A moment hierarchy for spins 1 on a polyhedron of 2 triangles, 3 quadrilaterals and 6 pentagons

All 15 sites have spin s = 1. H = Σ J Sᵢ·Sⱼ over 24 bonds:
J = 1 on the path 1–2–…–15, 1–6, 1–14, 2–4, 3–15, 5–12, 6–11, 7–14, 8–10, 9–13, 12–15
It has 1.4×10⁷ states and 12 site symmetries. Enclose its ground-state energy E₀.

Bounds are rounded outwards (lower ones down, upper ones up). Gaps and percentages come from the printed bounds.

Luttinger–Tisza. As a matrix, J + diag(μ) ⪰ 0 for μ = 2.51 on {1,5,7,11,13,15}, 1.52 on {2,3,4,8,9,10} and 3.61 on {6,12,14}. Then H + ½Σ μSᵢ² is a sum of squares, and E₀ ≥ −½Σ μ s(s+1) = −½(6×2.51×2 + 6×1.52×2 + 3×3.61×2) ≥ −35.010. With s² instead, unentangled states have ⟨H⟩ ≥ −17.505.

Or split H into solvable pieces and their symmetry images, and add up the minima. S(A) sums the spins on the sites A:
  S₁·S(2,6,14) ≥ −1×(3 + 1) = −4 [6 images]
  0.5 S(2,3,4)² ≥ 0; likewise S(8,9,10)²
Subtract the squares' s(s+1) terms, 3×2 = 6. So E₀ ≥ −6×4 − 6 = −30. Luttinger–Tisza's optimum would make S₁·S(2,6,14) ≈ −5.0, below its minimum.

From above, couple spins of sizes a and b to c (a ⊗ b → c), step by step. In a coupled state Sᵢ acts as gᵢS(A) (projection theorem), with g = 1 at first. Joining A to B adds the energy K times the product S(A)·S(B), where K = Σ J gᵢgⱼ over the bonds between them:
  Align S(1,7) to 2: g = 1/2.
  Align S(2,6,14) to 3: g = 1/3.
  Align S(5,11,13,15) to 4: g = 1/4.
  Align S(9,10) to 2: g = 1/2, inner bonds 1×1 = 1.
  S₃ with S₄, 1 ⊗ 1 → 0: product (0 − 2 − 2)/2 = −2, K = 1, energy −2.
  S₈ with S(9,10), 1 ⊗ 2 → 1: product (2 − 2 − 6)/2 = −3, K = 2×1×(1/2) = 1, energy −3; g scales by (2 − 3)/2 = −1/2 and 3/2.
  S(5,11,13,15) with S(8,9,10), 4 ⊗ 1 → 3: product (12 − 20 − 2)/2 = −5, K = 2×1×(1/4)×(3/4) = 0.375, energy −1.875; g scales by (20 − 5)/12 = 5/4 and −1/4.
  S(5,8,9,10,11,13,15) with S₁₂, 3 ⊗ 1 → 2: product (6 − 12 − 2)/2 = −4, K = 4×1×(5/16) = 1.25, energy −5; g scales by (12 − 4)/6 = 4/3 and −1/3.
  S(1,7) with S(5,8…13,15), 2 ⊗ 2 → 4: product (20 − 6 − 6)/2 = 4, K = 1×(1/6)×(1/2) = 1/12, energy 1/3; g scales by 1/2 and 1/2.
  S(1,5,7…13,15) with S(2,6,14), 4 ⊗ 3 → 1: product (2 − 20 − 12)/2 = −15, K = 5×1×(1/4)×(1/3) + 4×1×(5/24)×(1/3) = 25/36, energy −125/12.
So E₀ ≤ 1 − 2 − 3 − 1.875 − 5 + 1/3 − 125/12 = −503/24, with S = 1 carried by S(1,2,5…15).

Matrix-product states of spin 1 keeping 10, 30, 100 and 300 multiplets (14 s) certify E₀ ≤ −22.946, −23.203, −23.251 and −23.253. From below, minimize ⟨H⟩ over moments that obey ⟨O†O⟩ ≥ 0 for O in a growing span of operators, and two commutator conditions that any ground state meets. Quadratics are Sᵢ·Sⱼ, Sᵢ×Sⱼ and the symmetric traceless tensors SᵢᵃSⱼᵇ (also with i = j). Gaps are relative to the best trial energy, −23.253:
  the identity and the 15 spins, which is Luttinger–Tisza with the best μ (15 moments, <0.1 s): E₀ ≥ −34.917, gap 50%
  + quadratics on the 24 bonds (135 moments, 0.2 s): E₀ ≥ −25.443, gap 9.4%
  + quadratics on 66 pairs within distance 2 (439 moments, 0.5 s): E₀ ≥ −24.872, gap 7.0%
  + quadratics on all 105 pairs (547 moments, 1 s): E₀ ≥ −24.628, gap 5.9%
  + ⟨[H, Sᵢ·Sⱼ×Sₖ]⟩ = 0 (547 moments, 1 s): E₀ ≥ −24.594, gap 5.8%
  + ⟨[O†, [H, O]]⟩ ≥ 0 (547 moments, 3 s): E₀ ≥ −24.465, gap 5.2%
  + Sᵢ(Sⱼ·Sₖ) and Sᵢ·Sⱼ×Sₖ on connected sites (2091 moments, 10 s): E₀ ≥ −23.961, gap 3.0%
So −1.5974 ≤ E₀/15 ≤ −1.5502. Entanglement gains at least −17.505 + 23.253 = 5.748, and the enclosure's width, 0.708, is 12% of that.

The quadratics gain 10.289 in reaching −24.628. That bound falls to −25.537 (9% of the gain lost) without Sᵢ·Sⱼ, falls to −29.626 (49% of the gain lost) without Sᵢ×Sⱼ and falls to −24.694 (under 1% of the gain lost) without the tensors.

Uncertified mean ⟨Sᵢ·Sⱼ⟩ in the last relaxation (trial state in brackets), for 60 of the 105 pairs:
  distance 1: −1.228 (−1.021) on 6 pairs like 1–2, −1.063 (−1.090) on 12 pairs like 1–6, −0.640 (−0.674) on 6 pairs like 2–3
  distance 2: 0.089 (0.045) on 12 pairs like 1–3, 0.399 (0.530) on 6 pairs like 1–5, 0.806 (0.796) on 3 pairs like 1–7, 0.463 (0.589) on 6 pairs like 1–11
  distance 3: −0.521 (−0.351) on 6 pairs like 1–8
  distance 4: 0.511 (0.262) on 3 pairs like 2–8
The pieces' gap of 29% arises as the trial state's unrounded correlations give S₁·S(2,6,14) ≈ −3.20 against −4 and 0.5 S(2,3,4)² ≈ 0.98 against 0.

With ⟨H⟩ at most the trial energy, quadratics and commutators certify that in any ground state ⟨Sᵢ·Sⱼ⟩, averaged over the 6 pairs like 2–3, is in [−0.92, −0.303], out of [−2, 1]. Likewise S(S+1) ≤ 9.4, so the total spin is at most 2.